Casimir bounds for a Heisenberg magnet in a field on the infinite edge-decorated honeycomb lattice

Site i has spin sᵢ and spin vector Sᵢ (ħ = 1), for which its name also stands. Letters name the sites of a cell, subscripts give the cell's coordinates, and H is the sum of h over all translations. Enclose the ground-state energy per cell, e₀, for
  (a) h = a₀₀·c₀₀ + a₀₀·d₀₀ + a₀₀·f₀₀ + 5b₀₀·c₀₀ + 5b₀₀·d₁₀ + 5b₀₀·f₀₁ − 3(a₀₀ᶻ + b₀₀ᶻ + c₀₀ᶻ + d₀₀ᶻ + f₀₀ᶻ), with all spins 1/2
  (b) h = a₀₀·c₀₀ + a₀₀·d₀₀ + a₀₀·f₀₀ + b₀₀·c₀₀ + b₀₀·d₁₀ + b₀₀·f₀₁ − 4(a₀₀ᶻ + b₀₀ᶻ + c₀₀ᶻ + d₀₀ᶻ + f₀₀ᶻ), with all spins 1

Bounds are rounded outwards (lower ones down, upper ones up). Percentages come from the rounded numbers as printed.

(a) Giving each term its own lowest eigenvalue, e₀ ≥ −21. Larger blocks can do better, and the addition of angular momenta solves some of them. Translates of a term count as the same term.

If the spins of two groups of sites add up to p ≥ q, the scalar product of their spin vectors is at least −q(p + 1). Two groups of sites whose spins add up to p and q have, at total spin S, a scalar product of at least [S(S+1) − p(p+1) − q(q+1)]/2. When a block's field μ equals one of its allowed values of S, S(S+1)/2 − μS is least there. Allowing single bonds to take shares of the field, write h as the sum of the left sides in
  −c₀₀ᶻ ≥ −1/2
  2(−f₀₀ᶻ) ≥ −1
  a₀₀·c₀₀ − (a₀₀ + c₀₀)ᶻ ≥ (2 − 2·(3/4))/2 − 1 = −3/4
  a₀₀·d₀₀ − (a₀₀ + d₀₀)ᶻ ≥ −3/4
  a₀₀·f₀₀ − (a₀₀ + f₀₀)ᶻ ≥ −3/4
  4b₀₀·c₀₀ ≥ −4·(1/2)·(3/2) = −3
  b₀₀·c₀₀ − (b₀₀ + c₀₀)ᶻ ≥ −3/4
  3b₀₀·d₁₀ ≥ −3·(1/2)·(3/2) = −9/4
  2[b₀₀·d₁₀ − (b₀₀ + d₁₀)ᶻ] ≥ 2[(2 − 2·(3/4))/2 − 1] = −3/2
  5b₀₀·f₀₁ ≥ −5·(1/2)·(3/2) = −15/4
The shared terms add up: −1 − 1 − 1 = −3 for c₀₀ᶻ, a₀₀ᶻ; −2 − 1 = −3 for f₀₀ᶻ; −1 − 2 = −3 for d₀₀ᶻ, b₀₀ᶻ; 4 + 1 = 5 for b₀₀·c₀₀; 3 + 2 = 5 for b₀₀·d₁₀. So e₀ ≥ −15.

Allowing stars (a site with some of its neighbours), write h as the sum of the left sides in
  a₀₀·c₀₀ − (a₀₀ + c₀₀)ᶻ ≥ −3/4
  a₀₀·d₀₀ − (a₀₀ + d₀₀)ᶻ ≥ −3/4
  a₀₀·f₀₀ − (a₀₀ + f₀₀)ᶻ ≥ −3/4
  (2/3)[b₀₀·(c₀₀ + d₁₀) − (3/2)(b₀₀ + c₀₀ + d₁₀)ᶻ] ≥ (2/3)[(15/4 − 3/4 − 2)/2 − 9/4] = −7/6
  (2/3)[b₀₀·(c₀₀ + f₀₁) − (3/2)(b₀₀ + c₀₀ + f₀₁)ᶻ] ≥ −7/6
  (2/3)[b₀₀·(d₁₀ + f₀₁) − (3/2)(b₀₀ + d₁₀ + f₀₁)ᶻ] ≥ −7/6
  (11/3)b₀₀·(c₀₀ + d₁₀ + f₀₁) ≥ −(11/3)·(1/2)·(5/2) = −55/12
Here −1 − 1 − 1 = −3 for a₀₀ᶻ; −1 − (2/3)·(3/2) − (2/3)·(3/2) = −3 for c₀₀ᶻ, d₀₀ᶻ, f₀₀ᶻ; 2/3 + 2/3 + 11/3 = 5 for b₀₀·c₀₀, b₀₀·d₁₀, b₀₀·f₀₁; −(2/3)·(3/2) − (2/3)·(3/2) − (2/3)·(3/2) = −3 for b₀₀ᶻ. So e₀ ≥ −31/3 ≥ −10.3334.

For an upper bound, take the state, repeated in every cell, with
  c₀₀ + d₁₀ + f₀₁ (spin 3/2) and b₀₀ coupled to spin 1 up, with scalar product −5/4 and ⟨b₀₀ᶻ⟩ = −1/4, ⟨c₀₀ᶻ⟩ = ⟨d₁₀ᶻ⟩ = ⟨f₀₁ᶻ⟩ = 5/12
  a₀₀ᶻ = 1/2
In a group of sites at its largest spin p, Sᵢ acts as sᵢ/p times the group's spin, and an inner bond gives sᵢsⱼ. The moments follow from a rule: if spins p and q are coupled to total spin S with Sᶻ = S, the first has the mean z component [S(S+1) + p(p+1) − q(q+1)]/(2S + 2). A bond between separate factors of the state gives ⟨Sᵢᶻ⟩⟨Sⱼᶻ⟩. This gives ⟨h⟩ = (1/2)·(5/12) + (1/2)·(5/12) + (1/2)·(5/12) + 5·(−5/12) + 5·(−5/12) + 5·(−5/12) − 3·(3/2) = −81/8 = −10.125.

Hence −10.3334 ≤ e₀ ≤ −10.125, a gap of 2.1% of the trial energy's depth below the spectrum's mean (at 0).

(b) Term by term, e₀ ≥ −32.

Allowing single bonds to take shares of the field, write h as the sum of the left sides in
  −c₀₀ᶻ ≥ −1
  2(−d₀₀ᶻ) ≥ −2
  −f₀₀ᶻ ≥ −1
  a₀₀·c₀₀ − 2(a₀₀ + c₀₀)ᶻ ≥ (6 − 2·2)/2 − 4 = −3
  a₀₀·d₀₀ − (a₀₀ + d₀₀)ᶻ ≥ (2 − 2·2)/2 − 1 = −2
  a₀₀·f₀₀ − (a₀₀ + f₀₀)ᶻ ≥ −2
  b₀₀·c₀₀ − (b₀₀ + c₀₀)ᶻ ≥ −2
  b₀₀·d₁₀ − (b₀₀ + d₁₀)ᶻ ≥ −2
  b₀₀·f₀₁ − 2(b₀₀ + f₀₁)ᶻ ≥ −3
Here −1 − 1·2 − 1 = −4 for c₀₀ᶻ; −2 − 1 − 1 = −4 for d₀₀ᶻ; −1 − 1 − 1·2 = −4 for f₀₀ᶻ, b₀₀ᶻ; −1·2 − 1 − 1 = −4 for a₀₀ᶻ. So e₀ ≥ −18.

Allowing stars, write h as the sum of the left sides in
  a₀₀·c₀₀ − 2(a₀₀ + c₀₀)ᶻ ≥ −3
  b₀₀·c₀₀ − 2(b₀₀ + c₀₀)ᶻ ≥ −3
  a₀₀·(d₀₀ + f₀₀) − 2(a₀₀ + d₀₀ + f₀₀)ᶻ ≥ (6 − 2 − 6)/2 − 4 = −5
  b₀₀·(d₁₀ + f₀₁) − 2(b₀₀ + d₁₀ + f₀₁)ᶻ ≥ −5
Here −1·2 − 1·2 = −4 for a₀₀ᶻ, c₀₀ᶻ, b₀₀ᶻ, d₀₀ᶻ, f₀₀ᶻ. So e₀ ≥ −16.

For an upper bound, take coherent spins in a plane that contains the field, with sites a to f at 300°, 300°, 30°, 30°, 30° from the field in every cell. Each bond gives its coupling times sᵢsⱼ times a cosine, and each site its field term with sᵢ times a cosine. Leaving out any zeros, ⟨h⟩ = −4·(1/2) − 4·(1/2) − 4·(√3/2) − 4·(√3/2) − 4·(√3/2) = −4 − 6√3 ≤ −14.3923.

Hence −16 ≤ e₀ ≤ −14.3923, a gap of 11% of the trial energy's depth below the spectrum's mean (at 0).